Three lower bounds compared for a quartic-plus-sextic potential in four dimensions

(a) A particle in four dimensions has H = −∇² + V with V = r⁶/2 + r⁴ (ħ²/2m = 1). E₀ is its lowest energy with angular momentum ℓ = 1. Bound E₀ by a solvable potential, by a factorization and by Temple's inequality.
(b) As in (a), with V = 2r⁶ + r⁴.

Bounds are rounded outwards (lower ones down, upper ones up). Gaps, percentages and ratios of misses come from the rounded numbers as printed.

(a) Writing ψ = rYf(r), with Y a spherical harmonic, makes f a radial function in 6 dimensions, with ∇²f = f″ + 5f′/r and weight r⁵.

The harmonic potential V₀ = 25r²/4 has levels eₙ = (5/2)(4n + 6). Since
  V − V₀ + 11/2 = r⁶/2 + r⁴ − 25r²/4 + 11/2 = (r² − 3/2)²(r²/2 + 39/16) + (1/16)(r² − 1/2)² ≥ 0
min–max gives E₀ ≥ 15 − 11/2 = 19/2.

For real W(r), integrating ‖f′ + Wf‖² by parts gives H = A†A + U, with A = d/dr + W and U = V + div W − W², where div W = W′ + 5W/r (it is enough to treat f that vanish near r = 0). As A†A ≥ 0, E₀ ≥ inf U, and a number lies under U if the difference can be written with no negative term. With W = br³ + ar, U = (1/2 − b²)r⁶ + (1 − 2ab)r⁴ + (8b − a²)r² + 6a, and inf U is largest near a = 1.82 and b = 0.493. For W = r³/2 + 73r/40,
  div W = 4r² + 219/20 and W² = r⁶/4 + 73r⁴/40 + 5329r²/1600
  U = r⁶/4 − 33r⁴/40 + 1071r²/1600 + 219/20
  U − 437/40 = r⁶/4 − 33r⁴/40 + 1071r²/1600 + 1/40 = (r² − 5/3)²(r²/4 + 1/120) + 13r²/4800 + 1/540 ≥ 0
so E₀ ≥ 437/40 > 10.92.

Let E₁ be the next level in this sector. The harmonic potential V₀ = 9r² has levels eₙ = 3(4n + 6). Since
  V − V₀ + 81/8 = r⁶/2 + r⁴ − 9r² + 81/8 = (r² − 2)²(r²/2 + 1) + 2(r² − 7/4)² ≥ 0
min–max gives E₁ ≥ 30 − 81/8 = 159/8. If E₁ ≥ ρ, then (H − E₀)(H − ρ) ≥ 0, so a state of mean energy η < ρ and variance σ² gives Temple's bounds η − σ²/(ρ − η) ≤ E₀ ≤ η.

For f = φ = e^(−3r²/2), (H − 18)f = (r⁶/2 + r⁴ − 9r²)φ. Averaging over the normalized φ², ⟨rⁿ⁺²⟩/⟨rⁿ⟩ = (n + 6)/6, so ⟨r²⟩ = 1, ⟨r⁴⟩ = 4/3, ⟨r⁶⟩ = 20/9, ⟨r⁸⟩ = 40/9, ⟨r¹⁰⟩ = 280/27 and ⟨r¹²⟩ = 2240/81. Then
  (f, (H − 18)f) = ⟨r⁶/2 + r⁴ − 9r²⟩ = 10/9 + 4/3 − 9 = −59/9
  ‖(H − 18)f‖² = ⟨r¹²/4 + r¹⁰ − 8r⁸ − 18r⁶ + 81r⁴⟩ = 560/81 + 280/27 − 320/9 − 40 + 108 = 4028/81
so η = 18 − 59/9 = 103/9 and σ² = 4028/81 − (59/9)² = 547/81. Thus E₀ ≥ 103/9 − (547/81)/(159/8 − 103/9) = 58145/5463 > 10.64.

So 10.92 ≤ E₀ ≤ 11.45, a gap of 4.8% of the height above the bottom of the well. Numerically (uncertified) E₀ ≈ 11.066. On the same scale the lower bounds 9.50, 10.92 and 10.64 miss it by 14%, 1.3% and 3.8%, and the upper by 3.5%. Here the factorization comes 0.426/0.146 ≈ 2.9 times closer than Temple's inequality.

(b) The harmonic potential V₀ = 9r² has levels eₙ = 3(4n + 6). Since
  V − V₀ + 49/8 = 2r⁶ + r⁴ − 9r² + 49/8 = (r² − 1)²(2r² + 3) + 2(r² − 5/4)² ≥ 0
min–max gives E₀ ≥ 18 − 49/8 = 95/8.

With W = kr³ + br² + a, U = (2 − k²)r⁶ − 2bkr⁵ + (1 − b²)r⁴ − 2akr³ + (8k − 2ab)r² + 7br − a² + 5a/r, and inf U is largest near a = 0.882, b = 1.80 and k = 0.491. For W = 7r³/15 + 9r²/5 + 9/10,
  div W = 56r²/15 + 63r/5 + 9/(2r) and W² = 49r⁶/225 + 42r⁵/25 + 81r⁴/25 + 21r³/25 + 81r²/25 + 81/100
  U = 401r⁶/225 − 42r⁵/25 − 56r⁴/25 − 21r³/25 + 37r²/75 + 63r/5 − 81/100 + 9/(2r)
  r(U − 1377/100) = 401r⁷/225 − 42r⁶/25 − 56r⁵/25 − 21r⁴/25 + 37r³/75 + 63r²/5 − 729r/50 + 9/2 = (r − 3/4)²[(r − 9/8)²(401r³/225 + 1501r²/300 + 11599r/1600 + 3961/800) + (r − 13/10)² + 979r/307200 + 171/51200] + (1/16)(r − 3/5)² + 87r/102400 + 27/204800 ≥ 0
so E₀ ≥ 1377/100 = 13.77.

The harmonic potential V₀ = 16r² has levels eₙ = 4(4n + 6). Since
  V − V₀ + 123/8 = 2r⁶ + r⁴ − 16r² + 123/8 = (r² − 3/2)²(2r² + 41/6) + r⁴/6 ≥ 0
min–max gives E₁ ≥ 40 − 123/8 = 197/8.

For f = φ = e^(−2r²), (H − 24)f = (2r⁶ + r⁴ − 16r²)φ. Averaging over the normalized φ², ⟨rⁿ⁺²⟩/⟨rⁿ⟩ = (n + 6)/8, so ⟨r²⟩ = 3/4, ⟨r⁴⟩ = 3/4, ⟨r⁶⟩ = 15/16, ⟨r⁸⟩ = 45/32, ⟨r¹⁰⟩ = 315/128 and ⟨r¹²⟩ = 315/64. Then
  (f, (H − 24)f) = ⟨2r⁶ + r⁴ − 16r²⟩ = 15/8 + 3/4 − 12 = −75/8
  ‖(H − 24)f‖² = ⟨4r¹² + 4r¹⁰ − 63r⁸ − 32r⁶ + 256r⁴⟩ = 315/16 + 315/32 − 2835/32 − 30 + 192 = 1647/16
so η = 24 − 75/8 = 117/8 and σ² = 1647/16 − (75/8)² = 963/64. Thus E₀ ≥ 117/8 − (963/64)/(197/8 − 117/8) = 8397/640 > 13.12.

So 13.77 ≤ E₀ ≤ 14.63, a gap of 6.2% of the height above the bottom of the well. Numerically (uncertified) E₀ ≈ 13.948. On the same scale the lower bounds 11.87, 13.77 and 13.12 miss it by 15%, 1.3% and 5.9%, and the upper by 4.9%. Here the factorization comes 0.828/0.178 ≈ 4.7 times closer than Temple's inequality.